A sum of squares for an Anderson impurity model on two triangles that share a side

The operator cᵢσ removes an electron of spin σ, with nᵢσ = c†ᵢσcᵢσ and nᵢ = nᵢ↑ + nᵢ↓. Summing over both spins, over all sites and over the bonds 1–2, 1–3, 2–3, 2–4, 3–4, H = −Σ t(c†ᵢσcⱼσ + h.c.) + Σ U nᵢ↑nᵢ↓ + Σ ε nᵢ. There are N particles. Enclose the lowest eigenvalue E₀ for
  (a) t = −2; U = 2 on site 2 and 0 elsewhere; ε = 1 on site 2 and 0 elsewhere; N = 4
  (b) t = 1; U = 4 on site 2 and 0 elsewhere; ε = −3 on site 2 and 0 elsewhere; N = 5

Bounds are rounded outwards (lower ones down, upper ones up). Unless stated otherwise, percentages come from the rounded numbers as printed.

(a) The aim is to write the energy as a constant plus squares A†A, whose means cannot be negative. H is unchanged by complex conjugation, ↑ ↔ ↓ and the site permutation (1 4). Average the ground state over the group that these generate, and write ≃ between operators that then have equal means. Then H ≃ 2n₂↑ + 16c†₁↑c₂↑ + 16c†₁↑c₃↑ + 8c†₂↑c₃↑ + 2n₂↑n₂↓. Take
  A₁ = 6c₁↑ + 7c₂↑ + 5c₃↑ + 2c₄↑
    A₁†A₁ = 36n₁↑ + 49n₂↑ + 25n₃↑ + 4n₄↑ + (42c†₁↑c₂↑ + 30c†₁↑c₃↑ + 12c†₁↑c₄↑ + 35c†₂↑c₃↑ + 14c†₂↑c₄↑ + 10c†₃↑c₄↑ + h.c.) ≃ 40n₁↑ + 49n₂↑ + 25n₃↑ + 112c†₁↑c₂↑ + 80c†₁↑c₃↑ + 24c†₁↑c₄↑ + 70c†₂↑c₃↑
  A₂ = 3c†₁↑ − c†₂↑ − 3c†₃↑ + 3c†₄↑
    A₂†A₂ = 28 − 9n₁↑ − n₂↑ − 9n₃↑ − 9n₄↑ + (3c†₁↑c₂↑ + 9c†₁↑c₃↑ − 9c†₁↑c₄↑ − 3c†₂↑c₃↑ + 3c†₂↑c₄↑ + 9c†₃↑c₄↑ + h.c.) ≃ 28 − 18n₁↑ − n₂↑ − 9n₃↑ + 12c†₁↑c₂↑ + 36c†₁↑c₃↑ − 18c†₁↑c₄↑ − 6c†₂↑c₃↑
  A₃ = c†₂↑c†₂↓ (a Q condition, as squares of pairs c†c† are called)
    A₃†A₃ = 1 − n₂↑ − n₂↓ + n₂↑n₂↓ ≃ 1 − 2n₂↑ + n₂↑n₂↓
  (Σn − 4) ≃ −4 + 4n₁↑ + 2n₂↑ + 2n₃↑, whose mean is 0
Let W = 6A₁†A₁ + 8A₂†A₂ + 71A₃†A₃ − 24(Σn − 4), and compare it with the energy term by term:
operator | coefficient in W | in 48H
c†₁↑c₂↑ | 6·112 + 8·12 = 768 | 768
c†₁↑c₃↑ | 6·80 + 8·36 = 768 | 768
c†₂↑c₃↑ | 6·70 + 8·(−6) = 372 | 384
n₂↑n₂↓ | 71 | 96
n₂↑ | 6·49 + 8·(−1) + 71·(−2) − 24·2 = 96 | 96
n₁↑ | 6·40 + 8·(−18) − 24·4 = 0 | 0
c†₁↑c₄↑ | 6·24 + 8·(−18) = 0 | 0
n₃↑ | 6·25 + 8·(−9) − 24·2 = 30 | 0
1 | 8·28 + 71 − 24·(−4) = 391 | 0
So 48H ≃ W − 391 − 30n₃↑ + 12c†₂↑c₃↑ + 25n₂↑n₂↓. As ⟨W⟩ ≥ 0 and products of n's have means in [0, 1] and the other terms in [−½, ½], E₀ ≥ (−391 − 30 − 6)/48 = −427/48 ≥ −8.8959.

For an upper bound, fill the orthogonal orbitals (−1, −2, 4, −1) and (1, −1, 0, 1) with both spins. Then γᵢⱼ = ⟨c†ᵢcⱼ⟩ for one spin is the sum of vᵢvⱼ/|v|² over the orbitals v, so γ₁₁ = γ₄₄ = 25/66, γ₂₂ = 17/33, γ₃₃ = 8/11, γ₁₂ = γ₂₄ = −8/33, γ₁₃ = γ₃₄ = −2/11, γ₂₃ = −4/11. By Wick's theorem, ⟨nᵢnⱼ⟩ = γᵢᵢγⱼⱼ − γᵢⱼ², without the last term for opposite spins, so ⟨n₂↑n₂↓⟩ = 289/1089. This gives 16·(−8/33) + 16·(−2/11) + 8·(−4/11) = −320/33 from the hopping, 2·(289/1089) = 578/1089 from the interaction and 2·(17/33) = 34/33 from the site terms. So ⟨H⟩ = −8860/1089 ≤ −8.1359.

Hence −8.8959 ≤ E₀ ≤ −8.1359, a gap of 7.8% of the energy that the trial state gains by hopping (9.697). Numerically (uncertified) E₀ ≈ −8.2535, so the lower bound has 85% of the slack. Of the unrounded lower bound's slack in the ground state, in shares rounded to add up, the squares in turn hold 3%, 1%, 43%, and the leftover terms 53%.

(b) Average as before. Then H ≃ −6n₂↑ − 8c†₁↑c₂↑ − 8c†₁↑c₃↑ − 4c†₂↑c₃↑ + 4n₂↑n₂↓. Take
  A₁ = 20c†₁↑ + 15c†₂↑ + 14c†₃↑ + c†₄↑ − 3n₂↓c†₂↑
    A₁†A₁ = 822 − 400n₁↑ − 225n₂↑ − 81n₂↓ − 196n₃↑ − n₄↑ + 81n₂↑n₂↓ − (300c†₁↑c₂↑ + 280c†₁↑c₃↑ + 20c†₁↑c₄↑ + 210c†₂↑c₃↑ + 15c†₂↑c₄↑ + 14c†₃↑c₄↑ − 60n₂↓c†₁↑c₂↑ − 42n₂↓c†₂↑c₃↑ − 3n₂↓c†₂↑c₄↑ + h.c.) ≃ 822 − 401n₁↑ − 306n₂↑ − 196n₃↑ − 630c†₁↑c₂↑ − 588c†₁↑c₃↑ − 40c†₁↑c₄↑ − 420c†₂↑c₃↑ + 81n₂↑n₂↓ + 126n₂↑c†₁↓c₂↓ + 84n₂↑c†₂↓c₃↓
  A₂ = 2c₂↓c₁↑ − 3c₂↓c₂↑ + c₃↑c₂↓ − 2c₄↑c₂↓ (a D condition, as squares of pairs cc are called)
    A₂†A₂ = 4n₁↑n₂↓ + 9n₂↑n₂↓ + n₂↓n₃↑ + 4n₂↓n₄↑ − (6n₂↓c†₁↑c₂↑ + 2n₂↓c†₁↑c₃↑ − 4n₂↓c†₁↑c₄↑ − 3n₂↓c†₂↑c₃↑ + 6n₂↓c†₂↑c₄↑ + 2n₂↓c†₃↑c₄↑ + h.c.) ≃ 8n₁↑n₂↓ + 9n₂↑n₂↓ + n₂↑n₃↓ − 24n₂↑c†₁↓c₂↓ − 8n₂↑c†₁↓c₃↓ + 8n₂↑c†₁↓c₄↓ + 6n₂↑c†₂↓c₃↓
  A₃ = 4c†₂↑c†₂↓ − c†₂↑c†₃↓ (a Q condition)
    A₃†A₃ = 17 − 17n₂↑ − 16n₂↓ − n₃↓ + 16n₂↑n₂↓ + n₂↑n₃↓ + (4c†₂↓c₃↓ − 4n₂↑c†₂↓c₃↓ + h.c.) ≃ 17 − 33n₂↑ − n₃↑ + 8c†₂↑c₃↑ + 16n₂↑n₂↓ + n₂↑n₃↓ − 8n₂↑c†₂↓c₃↓
  A₄ = c†₁↑c₂↓ + 3c†₂↑c₂↓ + 2c†₃↑c₂↓ + 4c†₄↑c₂↓ (a G condition, as squares of one-body operators are called)
    A₄†A₄ = 30n₂↓ − n₁↑n₂↓ − 9n₂↑n₂↓ − 4n₂↓n₃↑ − 16n₂↓n₄↑ − (3n₂↓c†₁↑c₂↑ + 2n₂↓c†₁↑c₃↑ + 4n₂↓c†₁↑c₄↑ + 6n₂↓c†₂↑c₃↑ + 12n₂↓c†₂↑c₄↑ + 8n₂↓c†₃↑c₄↑ + h.c.) ≃ 30n₂↑ − 17n₁↑n₂↓ − 9n₂↑n₂↓ − 4n₂↑n₃↓ − 30n₂↑c†₁↓c₂↓ − 20n₂↑c†₁↓c₃↓ − 8n₂↑c†₁↓c₄↓ − 12n₂↑c†₂↓c₃↓
  A₅ = c†₂↑c₁↓ − c†₂↑c₃↓ + c†₂↑c₄↓ (a G condition)
    A₅†A₅ = n₁↓ + n₃↓ + n₄↓ − n₁↓n₂↑ − n₂↑n₃↓ − n₂↑n₄↓ − (c†₁↓c₃↓ − c†₁↓c₄↓ + c†₃↓c₄↓ − n₂↑c†₁↓c₃↓ + n₂↑c†₁↓c₄↓ − n₂↑c†₃↓c₄↓ + h.c.) ≃ 2n₁↑ + n₃↑ − 4c†₁↑c₃↑ + 2c†₁↑c₄↑ − 2n₁↑n₂↓ − n₂↑n₃↓ + 4n₂↑c†₁↓c₃↓ − 2n₂↑c†₁↓c₄↓
  (Σn − 5) ≃ −5 + 4n₁↑ + 2n₂↑ + 2n₃↑, whose mean is 0
Let W = A₁†A₁ + 4A₂†A₂ + 12A₃†A₃ + A₄†A₄ + 13A₅†A₅ + 96(Σn − 5):
operator | in W | in 80H
c†₁↑c₂↑ | −630 | −640
c†₁↑c₃↑ | −588 + 13·(−4) = −640 | −640
c†₂↑c₃↑ | −420 + 12·8 = −324 | −320
n₂↑n₂↓ | 81 + 4·9 + 12·16 − 9 = 300 | 320
n₂↑ | −306 + 12·(−33) + 30 + 96·2 = −480 | −480
n₁↑ | −401 + 13·2 + 96·4 = 9 | 0
c†₁↑c₄↑ | −40 + 13·2 = −14 | 0
n₂↑c†₁↓c₂↓ | 126 + 4·(−24) − 30 = 0 | 0
n₃↑ | −196 + 12·(−1) + 13 + 96·2 = −3 | 0
n₂↑c†₂↓c₃↓ | 84 + 4·6 + 12·(−8) − 12 = 0 | 0
n₁↑n₂↓ | 4·8 − 17 + 13·(−2) = −11 | 0
n₂↑c†₁↓c₃↓ | 4·(−8) − 20 + 13·4 = 0 | 0
n₂↑c†₁↓c₄↓ | 4·8 − 8 + 13·(−2) = −2 | 0
n₂↑n₃↓ | 4 + 12 − 4 + 13·(−1) = −1 | 0
1 | 822 + 12·17 + 96·(−5) = 546 | 0
So 80H ≃ W − 546 − 9n₁↑ + 3n₃↑ − 10c†₁↑c₂↑ + 14c†₁↑c₄↑ + 4c†₂↑c₃↑ + 11n₁↑n₂↓ + 20n₂↑n₂↓ + n₂↑n₃↓ + 2n₂↑c†₁↓c₄↓. Thus E₀ ≥ (−546 − 9 − 5 − 7 − 2 − 1)/80 = −57/8 = −7.125.

For an upper bound, take the state (unnormalized; a ket lists its sites' occupations 0, ↑, ↓ or 2, and its own creation operators stand in the order of those sites, ↑ before ↓):
  2|220↑⟩ − 2|2↑20⟩ − 3|2↑↑↓⟩ + 3|2↑↓↑⟩ − 4|2↑02⟩ + 2|↑202⟩ − 2|↑↑2↓⟩ + 3|↑↑↓2⟩ + 2|↓↑2↑⟩ − 3|↓↑↑2⟩ − 2|0↑22⟩ on sites 1, 2, 3 and 4, with ⟨c†₁↑c₂↑⟩ = ⟨c†₂↑c₃↑⟩ = ⟨c†₂↑c₄↑⟩ = 0, ⟨c†₁↓c₂↓⟩ = ⟨c†₂↓c₄↓⟩ = ⟨n₂↑n₂↓⟩ = ⟨n₂↓⟩ = 2/19, ⟨c†₁↑c₃↑⟩ = ⟨c†₁↓c₃↓⟩ = ⟨c†₃↑c₄↑⟩ = ⟨c†₃↓c₄↓⟩ = 6/19, ⟨c†₂↓c₃↓⟩ = 3/19, ⟨n₂↑⟩ = 1
This gives −4·(2/19) − 8·(6/19) − 2·(3/19) = −62/19 from the hopping, 4·(2/19) = 8/19 from the interaction and −3 − 3·(2/19) = −63/19 from the site terms. So ⟨H⟩ = −117/19 ≤ −6.1578.

Hence −7.125 ≤ E₀ ≤ −6.1578, a gap of 30% of the energy that the trial state gains by hopping (3.263). Numerically E₀ ≈ −6.7586, so the upper bound has 62% of the slack. The squares hold 3%, 10%, 5%, 3%, 1%, and the leftover terms 78%.